A spin-8 Bose gas with collision energies 5, 6, 0, 5, 6, 2, 8, 7, 3: bounds for all particle numbers

N bosons of spin f = 8 share one spatial mode, so each has 17 states. With n_F the number of pairs of total spin F = 0, 2, 4, 6, 8, 10, 12, 14, 16,
H = 5 n₀ + 6 n₂ + 5 n₆ + 6 n₈ + 2 n₁₀ + 8 n₁₂ + 7 n₁₄ + 3 n₁₆.
Bound the ground-state energy E_N for every N, and the energy per pair e = lim 2E_N/N².

Bounds are rounded outwards (lower ones down, upper ones up), and the certificate's constant and x_F terms down. Gaps and percentages come from the printed numbers.

The energy per pair is linear in the fractions x_F of pairs with each F, and any condensate bounds it from above. In one Zeeman state the x_F are squared Clebsch–Gordan coefficients, and the energies are about 3 for |8⟩, 4.935 for |7⟩, 5.747 for |6⟩, 4.416 for |5⟩, 4.930 for |4⟩, 4.871 for |3⟩, 4.115 for |2⟩, 4.547 for |1⟩ and 4.553 for |0⟩. The lowest has x = (0, 0, 0, 0, 0, 0, 0, 0, 1). Among all superpositions of two Zeeman states, the following have the two lowest interior minima. The state √p |3⟩ + √(1 − p) |1⟩ has at most 4.8710 p² + 4.5475 (1 − p)² + 5.6343 p(1 − p), which is at most 3.757 at p = 0.457. The state √p |7⟩ + √(1 − p) |−5⟩ has at most (153/31) p² + 4.4161 (1 − p)² + 6.2868 p(1 − p), which is at most 3.888 at p = 0.415. A search over all 17 amplitudes finds nothing below the best of these, so e ≤ 3.000, with x ≈ (0, 0, 0, 0, 0, 0, 0, 0, 1.000).

For k = 1, …, 16, the rank-k multipole's square, N + 2 Σ R_k(F) n_F with the 6j symbol R_k(F) = 17{8 8 F; 8 8 k}, isn't negative. So G_k = Σ R_k(F) x_F ≥ −1/(N − 1), which tends to 0. Minimizing over the x_F under such conditions bounds e from below. Start from e ≥ 0 at x₄ = 1, and each time impose the violated one that gains most. Only the closest runners-up are named, and bounds come from the unrounded minima.
1. G₆ = (136344 x₀ + 33787 x₂ − 57638 x₄ − 14231 x₆ + 48156 x₈ − 12701 x₁₀ − 29146 x₁₂ + 47489 x₁₄ + 10816 x₁₆)/136344 is −0.423 there. Imposing G₆ ≥ 0 gives e ≥ 1.485, at x₀ ≈ 0.297 and x₄ ≈ 0.703. In its place, G₁ (which was −0.86) would give 1.476, G₁₁ (which was −0.37) would give 1.192 and G₁₄ (which was −0.29) would give 1.109.
2. G₉ = (−17480 x₀ + 5175 x₂ + 690 x₄ − 3915 x₆ + 5084 x₈ − 5309 x₁₀ + 5110 x₁₂ + 2761 x₁₄ + 64 x₁₆)/17480 is −0.269 there. Imposing G₉ ≥ 0 gives e ≥ 2.491, at x₀ ≈ 0.010, x₄ ≈ 0.176 and x₁₆ ≈ 0.814. In its place, G₁ (which was −0.90) would give 2.105, G₁₁ (which was −0.56) would give 2.096 and G₁₃ (which was −0.36) would give 2.090.
3. G₈ = (56810 x₀ − 7475 x₂ − 15755 x₄ + 20065 x₆ − 12219 x₈ + 3133 x₁₀ − 455 x₁₂ + 16393 x₁₄ + 676 x₁₆)/56810 is −0.029 there. Imposing G₈ ≥ 0 gives e ≥ 2.738, at x₀ ≈ 0.0362, x₄ ≈ 0.3002, x₁₄ ≈ 0.1417 and x₁₆ ≈ 0.5219. In its place, G₁₁ (which was −0.075) would give 2.658.
4. G₁₁ = (−78660 x₀ + 38985 x₂ − 29325 x₄ + 25845 x₆ − 25074 x₈ + 19861 x₁₀ + 17561 x₁₂ + 1721 x₁₄ + 16 x₁₆)/78660 is −0.145 there. Imposing G₁₁ ≥ 0 gives e ≥ 2.895, at x₂ ≈ 0.014, x₄ ≈ 0.039, x₁₀ ≈ 0.029 and x₁₆ ≈ 0.918. In its place, G₁₄ (which was −0.049) would give 2.893.
5. G₁₄ ≈ x₀ − 0.182 x₂ − 0.2851 x₄ + 0.3483 x₆ + 0.2886 x₈ + 0.0667 x₁₀ + 0.0055 x₁₂ + 0.0001 x₁₄ + 5×10⁻⁷ x₁₆ is −0.012 there. Imposing G₁₄ ≥ 0 gives e ≥ 2.971, at x₄ ≈ 0.008, x₈ ≈ 0.004, x₁₀ ≈ 0.017 and x₁₆ ≈ 0.971. In its place, G₁₀ (which was −0.00032) would give 2.896.
All 16 now hold. As Σ x_F = 1,
5 x₀ + 6 x₂ + 5 x₆ + 6 x₈ + 2 x₁₀ + 8 x₁₂ + 7 x₁₄ + 3 x₁₆ ≥ 2.9709 + 7.692 G₉ + 3.624 G₁₁ + 6.747 G₁₄ + 6.5981 x₀ + 0.1838 x₂ + 0.2111 x₆ + 1.9342 x₁₂ + 2.7339 x₁₄,
so for every N, 2.9709 N(N − 1) − 18.063 N ≤ 2E_N ≤ 3 N(N − 1). This certificate is rounded. The unrounded one, which isn't printed, proves the stronger 2.971.

Unrounded, the best condensate has, for k ≤ 8, G₁ ≈ 0.89, G₂ ≈ 0.70, G₃ ≈ 0.49, G₄ ≈ 0.30, G₅ ≈ 0.17, G₆ ≈ 0.079, G₇ ≈ 0.033, G₈ ≈ 0.012. Its excess of 0.0291 over 2.9709 comes from the certificate's terms (multiplier times value in the unrounded state), led by 7.692·0.00366 for G₉ (97%) and 3.624·0.000203 for G₁₁ (3%).

Any q of the bosons have at least the q-particle ground energy, so that energy per pair also bounds e. It can be taken for the plain H, or after subtracting the best multiples of the G_k.
q | levels | e ≥, plain | e ≥, with G_k | gap | time
2 | 9 | 0.000 | 2.971 | 1.5% | 3 ms
3 | 41 | 1.918 | 2.972 | 1.5% | 0.2 s
4 | 177 | 2.381 | 2.979 | 1.1% | 0.8 s
Gaps are shares of 746/153 − 3.000, the gain over the mean pair energy. So 2.979 ≤ e ≤ 3.000, with the lower bound from the row q = 4, whose own certificate isn't printed.

At finite N, the bounds on E_N are:
N | ≥ (same certificate) | ≥ (linear program at this N) | ≤ (diagonalization) | ≤ (condensate)
4 | −18.4 | 5.4 | 14.3 | 18.0
5 | −15.5 | 10.4 | 27.2 | 30.0
6 | −9.7 | 19.2 | 43.1 | 45.0
8 | 10.9 | 43.9 | 82.7 | 84.0